Barta bounds for the 2pπ level of FN¹⁵⁺ at R = 0.5

An electron in ℝ³ has H = −½Δ − 9/r_A − 7/r_B in atomic units, with A and B fixed 0.5 apart. With ξ = (r_A+r_B)/0.5 and η = (r_B−r_A)/0.5, 2pπ is ρe^(iφ)f(ξ)g(η), in cylindrical ρ and φ, where f has no node and g has no node. We enclose its energy E without any integral.

Bounds are rounded outwards (lower ones down, upper ones up). Gaps come from the printed bounds.

The atomic ψ = ρe^(iφ)exp(−(9/2)r_A) has Hψ/ψ = −81/8 − 7/r_B, which has no floor. With both cusps, ρe^(iφ)exp(−(9/2)r_A − (7/2)r_B) has Hψ/ψ = −65/4 − (63/4)cos θ, where AB subtends θ at the electron, so −32 ≤ E ≤ −1/2.

For E = −8p², 2r_Ar_B(H−E) acts on fg as the sum of
X = −(ξ²−1)∂² − 4ξ∂ + p²(ξ²−1) − 8ξ and Y = −(1−η²)∂² + 4η∂ + p²(1−η²) − η.
X's lowest eigenvalue α and Y's lowest β grow with p and cancel at 2pπ, so α + β ≥ 0 at some p proves E ≥ −8p². By Barta's inequality they lie within the ranges of Xf/f and Yg/g for positive trial functions.

From below, take p = 1.69, t = (ξ−1)/(ξ+1) in [0,1), and f = (ξ+1)^(0.37) e^(−1.69ξ)h(t). Then Xf/f has the term (3.38×2.37 − 8)ξ ≥ 0.0106, and the rest is −1.9906 − 0.5069t − [t(1−t)²h″ + (2 − 8.02t − 0.74t²)h′]/h. Put h = exp(∫v dt) with v = 0.06. That makes the rest
−2.1106 − 0.0293t + 0.0516t² − 0.0036t³,
whose turning and end values are −2.1106 at t = 0, −2.1148 at 0.29 and −2.0919 at 1. Adding the ξ term's 0.0106, α ≥ −2.105.
Put g = exp(∫v dη) with v = 0.31 + 0.59η. Then Yg/g = 2.8561 − η − 2.8561η² − (1−η²)(0.6861 + 0.3658η + 0.3481η²) + 4η(0.31 + 0.59η)
= 2.17 − 0.1258η − 0.1581η² + 0.3658η³ + 0.3481η⁴,
whose turning and end values are 2.1200 at η = −1, 2.1164 at −0.93, 2.1872 at −0.25, 2.1266 at 0.39 and 2.6000 at 1. So β ≥ 2.116, α + β ≥ 0.011, and E ≥ −8(1.69)² ≥ −22.85. Here and below, coefficients are shown rounded, but each step and value uses the exact ones.

From above, take p = 1.67, and f = (ξ+1)^(0.39) e^(−1.67ξ)h(t). Then Xf/f has the term (3.34×2.39 − 8)ξ ≤ −0.0174, and the rest is −2.0826 − 0.5421t − [t(1−t)²h″ + (2 − 7.9t − 0.78t²)h′]/h. Put h = exp(∫v dt) with v = 0.06. That makes the rest
−2.2026 − 0.0717t + 0.054t² − 0.0036t³,
whose turning and end values are −2.2026 at t = 0, −2.2276 at 0.72 and −2.2239 at 1. Adding the ξ term's −0.0174, α ≤ −2.220.
Put g = exp(∫v dη) with v = 0.3 + 0.5η. Then Yg/g = 2.7889 − η − 2.7889η² − (1−η²)(0.59 + 0.3η + 0.25η²) + 4η(0.3 + 0.5η)
= 2.1989 − 0.1η − 0.4489η² + 0.3η³ + 0.25η⁴,
whose turning and end values are 1.8000 at η = −1, 2.2041 at −0.10, 2.0710 at 0.67 and 2.2000 at 1. So β ≤ 2.205, α + β ≤ −0.015, and E ≤ −8(1.67)² ≤ −22.31.

At p = 1.69, α's floor −2.105 becomes −2.49 without the coefficient 0.06. At p = 1.69, β's floor 2.116 becomes 1.36 without the coefficient 0.31 and −0.24 without the coefficient 0.59. Without (ξ+1)^(0.37), Xf/f would fall like −1.24ξ and give no bound.

Tuning p and the polynomials in the two exponents, of the listed degrees in t and η, gives these bounds on E. It starts from a fit to the finite-difference results below. The slack is how far the floors lie under α and β at the true p.
degrees | lower | upper | gap/(−E) | slack under α, β | time
0, 0 | −37.8 | −20.3 | 77% | 0.4, 3 | 4 ms
0, 1 | −32.1 | −20.9 | 49% | 0.4, 2 | 40 ms
1, 2 | −22.78 | −22.39 | 1.7% | 0.0008, 0.05 | 80 ms
1, 3 | −22.67 | −22.53 | 0.62% | 0.0008, 0.01 | 80 ms
2, 4 | −22.642 | −22.621 | 0.093% | 3×10⁻⁵, 0.004 | 80 ms
3, 6 | −22.63133 | −22.63038 | 0.0042% | <10⁻⁶, 0.0002 | 0.1 s
4, 8 | −22.630885 | −22.630842 | 0.00019% | <10⁻⁶, 8×10⁻⁶ | 0.1 s

Finite differences, uncertified, give E ≈ −22.6309 and α = −β ≈ −2.156. At degree 2, the best Yg/g touches its floor at −0.92 (weight 0.16) and 0.39 (weight 0.84), the weights being the Lagrange multipliers of the search for the highest floor. As a distribution these have ⟨η⟩ = 0.18 and ⟨η²⟩ = 0.26, against the true 0.13 and 0.24.